Is there a complete gap above band 4 of a tetragonal lattice with space group P4₃2₁2?

An atom in the infinite continuum has H = −∇² + V with

V = −(sin x cos z − sin x sin z + sin y cos z + sin y sin z) + [sin(x + y) cos z + sin(x − y) sin z].

The coordinates are the phases bᵢ·r of the cell's reciprocal basis, so ∇² = ∂x² + ∂y² + 0.75∂z², with energies in units of ħ²b₁²/2m. Reciprocal vectors G = (h, j, l) have integer entries, and |G|² = h² + j² + 0.75l². Bound Δ = min E₅(k) − max E₄(k), over the whole Brillouin zone of the primitive cell.

Bounds are rounded outwards (lower ones down, upper ones up), and squared distances are rounded up. Percentages and bounds on Δ come from the printed numbers, unless marked “before rounding” or “by slope”.

Term by term V ≥ −(1×4 + 1×2) = −6, and subdividing the cell proves V ≥ v = −2.6. Treated as separate oscillators (uncertified), the wells give Δ ≈ 1.1.

well at (in units of π) | per primitive cell | V | curvatures κ | quanta √(2κ) | lowest level
(2/3, 2/3, 0) | 4 | −2.60 | 0.590, 2.22, 2.60 | 1.09, 2.11, 2.28 | 0.14

Symmetry and time reversal leave 1/16 of the zone, a polyhedron with corners Γ = (0, 0, 0), Z = (0, 0, 1/2), X = (1/2, 0, 0), R = (1/2, 0, 1/2), M = (1/2, 1/2, 0) and A = (1/2, 1/2, 1/2), where |k|² ≤ 11/16. Plane waves up to a cutoff give upper bounds. On the rest H(k) ≥ d(G) = (|G| − |k|max)² − 2.6. If every d exceeds 0.8, subtracting Σ V|G⟩⟨G|V/(d − 0.8) over them (Schur) gives a lower matrix, whose levels below 0.8 are lower bounds at every k. Where a coarse search puts the edges, the two matrices give:

G² up to | waves | least d | E₄ at Γ | E₅ at Γ
3 | 29 | (√4 − 0.829)² − 2.6 ≈ −1.2 | ≤ 0.326, no lower bound | ≤ 0.562, no lower bound
5.75 | 81 | (√6.75 − 0.829)² − 2.6 ≈ 0.5 | ≤ 0.232, no lower bound | ≤ 0.446, no lower bound
9.75 | 147 | (√10 − 0.829)² − 2.6 ≈ 2.8 | [0.1991, 0.2045] | [0.4203, 0.4300]
14.75 | 277 | (√15.75 − 0.829)² − 2.6 ≈ 7.3 | [0.20289, 0.20309] | [0.42739, 0.42763]

With 277 waves, the symmetry points and corners show that Δ ≤ 0.428 − 0.202 = 0.226:

k | levels for V = 0 | lower bands, roughly | E₄ | E₅
Γ | 0, 3/4 (×2), 1 (×4) | −0.64, −0.22, −0.22 | [0.202, 0.204] | [0.427, 0.428]
Z | 3/16 (×2), 19/16 (×8) | −0.52, −0.52, 0.09 | [0.090, 0.091] | [0.521, 0.522]
X | 1/4 (×2), 1 (×4) | −0.46, −0.46, −0.04 | [−0.044, −0.043] | [0.574, 0.575]
R | 7/16 (×4), 23/16 (×8) | −0.44, −0.44, −0.10 | [−0.103, −0.102] | [0.657, 0.659]
M | 1/2 (×4), 5/4 (×8) | −0.29, −0.29, −0.29 | [−0.290, −0.288] | [0.714, 0.716]
A | 11/16 (×8) | −0.28, −0.28, −0.28 | [−0.285, −0.283] | [0.645, 0.646]

In between, use that H(k) − |k|² is affine in k. Cut the domain into eight cells and freeze the four lowest states of each centre. Their top Ritz value is at least E₄ and convex in k, so the corners prove E₄ ≤ 0.426:

corners (worst 6 cells) | top Ritz value there
Γ, Z, R, (1/4, 1/4, 1/4) | 0.426, 0.238, 0.098, 0.089
Γ, X, (1/4, 1/4, 0), (1/4, 1/4, 1/4) | 0.381, 0.100, 0.071, 0.078
Γ, X, (1/4, 0, 1/4), (1/4, 1/4, 1/4) | 0.373, 0.083, 0.112, 0.101
(1/4, 1/4, 1/4), Z, R, A | 0.051, 0.309, 0.022, −0.101
(1/4, 1/4, 1/4), X, M, A | 0.051, 0.163, −0.176, −0.118
(1/4, 1/4, 1/4), X, R, A | 0.052, 0.127, 0.017, −0.090

For E₅, cut the domain afresh, and in each cell add to the lower matrix a large multiple of the projector on the centre's four lowest states. That has rank four, so the least eigenvalue μ is still at most E₅. For any point c, μ − |k − c|² is concave in k, so its least value at the corners bounds the whole cell. With rounded entries this gives E₅ ≥ 0.328:

corners (worst 6 cells) | μ there | c | squared distance to c | least difference
(1/4, 1/4, 1/4), Z, R, A | 0.493, 0.411, 0.586, 0.508 | (0.2, 0.2, 0.5) | 0.052, 0.080, 0.130, 0.180 | 0.328
Γ, Z, R, (1/4, 1/4, 1/4) | 0.356, 0.460, 0.582, 0.473 | (0.12, 0, 0.12) | 0.026, 0.123, 0.253, 0.093 | 0.329
Γ, X, (1/4, 1/4, 0), (1/4, 1/4, 1/4) | 0.347, 0.517, 0.486, 0.496 | (0.08, 0, 0) | 0.007, 0.177, 0.092, 0.139 | 0.340
Γ, X, (1/4, 0, 1/4), (1/4, 1/4, 1/4) | 0.353, 0.520, 0.488, 0.480 | (0.08, 0, 0) | 0.007, 0.177, 0.076, 0.139 | 0.341
(1/4, 1/4, 1/4), X, M, A | 0.484, 0.464, 0.663, 0.513 | (0.5, 0.22, 0.22) | 0.065, 0.085, 0.115, 0.138 | 0.375
(1/4, 1/4, 1/4), X, R, A | 0.488, 0.482, 0.593, 0.494 | (0.5, 0.24, 0.24) | 0.063, 0.101, 0.109, 0.119 | 0.375

Conversely, E₄ ≥ 0.20289 at Γ and E₅ ≤ 0.42763 there too, so Δ ≤ 0.22474. The slack is the distance to that, as a share of its size. Now bisect the worst cell repeatedly, each half keeping its parent's bound if that is better. Here the corner values and distances aren't rounded. For comparison, the last column uses only that √(E + 2.6) has slope at most 1 in k, with at least as many cells.

cells | max E₄ ≤ | min E₅ ≥ | Δ ≥ | slack | time | Δ ≥, by slope
3 + 3 | 0.561 | 0.169 | −0.392 | 274% | 0.6 s | −2.625
8 + 8 | 0.426 | 0.329 | −0.097 | 143% | 2.6 s | −1.966
40 + 40 | 0.218 | 0.423 | 0.205 | 8.8% | 14 s | −0.944
200 + 200 | 0.20309 | 0.42739 | 0.22430 | 0.20% | 71 s | −0.340

So 0.22430 ≤ Δ ≤ 0.22474, and the gap is complete. Before rounding, the cutoff's uncertainty in the two levels behind the upper bound makes up nearly all of this interval. Discarding the cells whose bounds rule them out puts the maximum within 0.087 of Γ and the minimum within 0.26 of Γ, up to symmetry. The oscillator estimate is about 4.9 times the gap.

The same proof at other depths gives:

V scaled by | max E₄ | min E₅ | Δ
0.25 | [1.038, 1.039] | [0.745, 0.748] | [−0.294, −0.290]
0.5 | [0.811, 0.814] | [0.759, 0.764] | [−0.055, −0.047]
0.75 | [0.539, 0.540] | [0.648, 0.650] | [0.108, 0.111]
1 | [0.20289, 0.20309] | [0.42739, 0.42763] | [0.22430, 0.22474]

The gap opens between 0.5 and 0.75 times this depth.